The Lipkin–Meshkov–Glick model with 20 fermions: bounds from sums of squares

20 fermions occupy two 20-fold levels a distance 15 apart, in the multiplet of largest quasi-spin. They have the pair-scattering term −(S₊² + S₋²)/2 and an exchange term −2 (S_x² + S_y²). On the 21 states of S = 10, with [S_x, S_y] = iS_z,
H = −3 S_x² − S_y² + 15 S_z.
Bound the lowest eigenvalue E.

Bounds are rounded outwards (lower ones down, upper ones up). Gaps and percentages come from the printed numbers, unless stated otherwise.

A coherent state along the unit vector n has ⟨S_x²⟩ = 95 n_x² + 5, so ⟨H⟩ = −285 n_x² − 95 n_y² + 150 n_z − 20. At n = (√0.930831, 0, −0.263), E ≤ −324.736. At the unrounded minimum the curvatures of ⟨H⟩/S are 38.00 and 53.05, so harmonic fluctuations would lower its −324.7368 by (√53.05 − √38.00)²/4, to −325.0499 (uncertified). With m the projection on the unrounded best n, the states m = 9 and 8 lie 45.5 and 86.7 above m = 10, and |⟨10|H|8⟩| ≈ 5.46. Mixing m ≥ 8 gives E ≤ −325.0813, m ≥ 6 gives E ≤ −325.0876 and m ≥ 2 gives E ≤ −325.0879.

Berezin–Lieb. H is an integral over coherent-state projectors, which resolve the identity, of a function found by S_x → 11 n_x and S_x² → 11·11.5 n_x² − 5.5. So E is at least that function's minimum on the sphere. The function is −379.5 n_x² − 126.5 n_y² + 165 n_z + 22. Adding 379.5 (n² − 1) and completing squares, E ≥ 22 − 379.5 − 82.5²/379.5 ≥ −375.435.

Real squares. Adding 3 times the Casimir S_x² + S_y² + S_z² = 110 gives H + 330 = 2 S_y² + 3 S_z² + 15 S_z. Completing each square, E ≥ −330 − 7.5²/3 ≥ −348.750. Equality would need the sharp values S_y = 0 and S_z = −2.5, against ΔS_x ΔS_y ≥ |⟨S_z⟩|/2 = 1.25.

Complex squares are positive too, and bring in the commutators:
A = 0.0002 S_x − 0.02 iS_y, A†A = 0.00000004 S_x² + 0.0004 S_y² + 0.000004 S_z,
B = 3.0002 S_z + 7.49, B†B = 9.00120004 S_z² + 44.942996 S_z + 56.1001.
With 3.0002 times the Casimir,
H + 330.022 = 0.0002 S_x² + 2.0002 S_y² + 3.0002 S_z² + 15 S_z = A†A/0.0002 + B†B/3.0002 + r S_y² − 7.49²/3.0002,
where r = 2.0002 − 0.02²/0.0002 ≈ 0.00020 > 0. So E ≥ −330.022 − 7.49²/3.0002 ≥ −348.721.

Diagonalization gives E ≤ −325.087906, which is about 0.351 below the best coherent state's −324.7368. Gaps are shares of that 0.351. The ground state's unrounded moments give ⟨A†A/0.0002⟩ ≈ 12, ⟨B†B/3.0002⟩ ≈ 12 and ⟨r S_y²⟩ ≈ 0.0012. The harmonic estimate is too high by 11%. The best sums of squares of polynomials of degree d in the spin give these bounds, beside the (uncertified) moments of their dual solutions. Each row has its own certificate, which isn't printed, so d = 1 can beat the rounded squares above.
d | operators | E ≥ | gap | ⟨S_x²⟩ | ⟨S_y²⟩ | ⟨S_z²⟩ | ⟨S_z⟩ | time
1 | 4 | −348.719930 | 6733% | 103.76 | 0.02 | 6.23 | −2.50 | 20 ms
2 | 9 | −325.102294 | 4.1% | 93.33 | 6.03 | 10.64 | −2.61 | 50 ms
3 | 16 | −325.087972 | 0.019% | 93.33 | 5.97 | 10.71 | −2.61 | 0.1 s
4 | 25 | −325.087912 | 0.0017% | 93.33 | 5.97 | 10.71 | −2.61 | 0.3 s
exact | – | −325.087907 | – | 93.33 | 5.97 | 10.71 | −2.61 | –

For other spins, with the linear terms multiplied by S/10, the energy, that scale and each method's gap are below. The row S = 10 uses the figures above, and the others unrounded ones.
S | E ≤ | scale | Berezin–Lieb | real squares | d = 1 | d = 2
5/2 | −21.587 | 0.122 | 11815% | 4775% | 4756% | 39%
5 | −82.888 | 0.181 | 14634% | 6531% | 6516% | 9.0%
10 | −325.087 | 0.351 | 14344% | 6741% | 6733% | 4.1%
20 | −1287.619 | 0.696 | 14099% | 6807% | 6802% | 2.0%
40 | −5125.184 | 1.39 | 13968% | 6837% | 6835% | 1.0%